Barta's bound for the XXZ model on a polyhedron of 8 triangles and 12 quadrilaterals

For 18 spins 1/2, H = Σ (−SᵢˣSⱼˣ − SᵢʸSⱼʸ + SᵢᶻSⱼᶻ) over 36 bonds: the path 1–2–…–18, 1–3, 1–4, 1–9, 2–6, 2–10, 3–5, 4–9, 5–8, 6–17, 7–12, 7–16, 8–11, 10–17, 11–18, 12–14, 13–15, 13–18, 14–16, 15–18. Bound the lowest energy E with total Sᶻ = 0, and the step from E to the lowest energy with Sᶻ = 1.

Bounds are rounded outwards (lower ones down, upper ones up) unless marked “about”. Errors and the step's range come from the printed bounds.

Every exchange element is −1/2, though the graph has odd loops, so E ≥ min Hψ/ψ for any ψ > 0 on the 48,620 configurations with 9 spins down. If a counts antiparallel bonds, ψ = 1 has Hψ/ψ = 9 − a. As a is at most 30 and averages 36×2×9×9/(18×17) = 324/17, −21 ≤ E ≤ −10.058.

Take ψ = tᵃ with t = 1.22. Exchanging an antiparallel bond's spins adds −½t^(the change in a) to the diagonal energy. The worst configuration at each a:
a | configurations | down spins of the worst | Hψ/ψ
30 | 20 | {1,2,5,7,9,11,13,14,17} | −6 − ½(4 + 4t⁻² + 12t⁻⁴ + 10t⁻⁶) ≥ −13.569
28 | 60 | {1,3,6,8,10,12,13,15,16} | −5 − ½(2t² + 2 + 6t⁻² + 14t⁻⁴ + 4t⁻⁶) ≥ −13.271
26 | 480 | {1,3,6,8,10,11,13,14,16} | −4 − ½(t² + 6 + 12t⁻² + 6t⁻⁴ + t⁻⁶) ≥ −13.282
24 | 2812 | {1,3,6,8,10,11,14,15,16} | −3 − ½(6t² + 4 + 7t⁻² + 6t⁻⁴ + t⁻⁶) ≥ −13.323
22 | 8244 | {4,5,6,9,10,11,12,15,16} | −2 − ½(6t² + 8 + 8t⁻²) ≥ −13.153
20 | 13,560 | {2,3,5,8,10,11,13,14,16} | −1 − ½(11t² + 6 + 3t⁻²) ≥ −13.194
18 | 12,740 | {2,5,6,8,9,10,13,14,15} | −½(18t²) ≥ −13.396
16 | 7344 | {1,2,6,7,8,9,12,13,14} | 1 − ½(4t⁴ + 12t²) ≥ −12.362
14 | 2544 | {2,3,5,6,7,8,12,13,14} | 2 − ½(t⁶ + 6t⁴ + 7t²) ≥ −11.505
12 | 640 | {2,3,5,6,7,8,10,11,12} | 3 − ½(2t⁶ + 6t⁴ + 4t²) ≥ −9.921
10 | 156 | {1,3,4,5,7,8,9,11,12} | 4 − ½(8t⁴ + 2t²) ≥ −6.350
8 | 12 | {1…7,9,10} | 5 − ½(2t⁴ + 5t² + t⁻²) ≥ −1.273
6 | 8 | {1…9} | 6 − ½(2t⁶ + 4t⁴) ≥ −1.728
So E ≥ −13.569. Raising t worsens the row a = 18, and lowering it a = 30. Numerically, those values of a hold 4.2% and 5.9% of the true state's weight.

For comparison, H is half the sum of the stars of 4 bonds around every site, with the minima −(4 + 2)/4, so E ≥ ½(−18×1.5) = −13.5.

The eigenvector certifies −12.30600 ≤ E ≤ −12.30599. Barta's and Rayleigh's bounds, each optimized, with parameters counted after symmetry and errors relative to that upper end:
  tᵃ (1 parameter, 0.2 s): −13.490 (9.6%) and −12.089 (1.8%)
  a factor per bond (4 parameters, 0.2 s): −13.338 (8.4%) and −12.116 (1.5%)
  + pairs at distance 2 (11 parameters, 0.3 s): −12.886 (4.7%) and −12.249 (0.46%)
  + all pairs (18 parameters, 0.5 s): −12.829 (4.3%) and −12.264 (0.34%)
Rayleigh's best t is about 1.302, and at its unrounded value Barta's bound is about −15.3.

With 8 spins down, such functions give [−12.538, −11.954]. So by them alone the step lies between −12.538 + 12.264 = −0.274 and −11.954 + 12.829 = 0.875, which doesn't even show its sign. That sector's eigenvector certifies [−11.98825, −11.98824], and the two eigenvectors narrow the difference to [0.31774, 0.31776].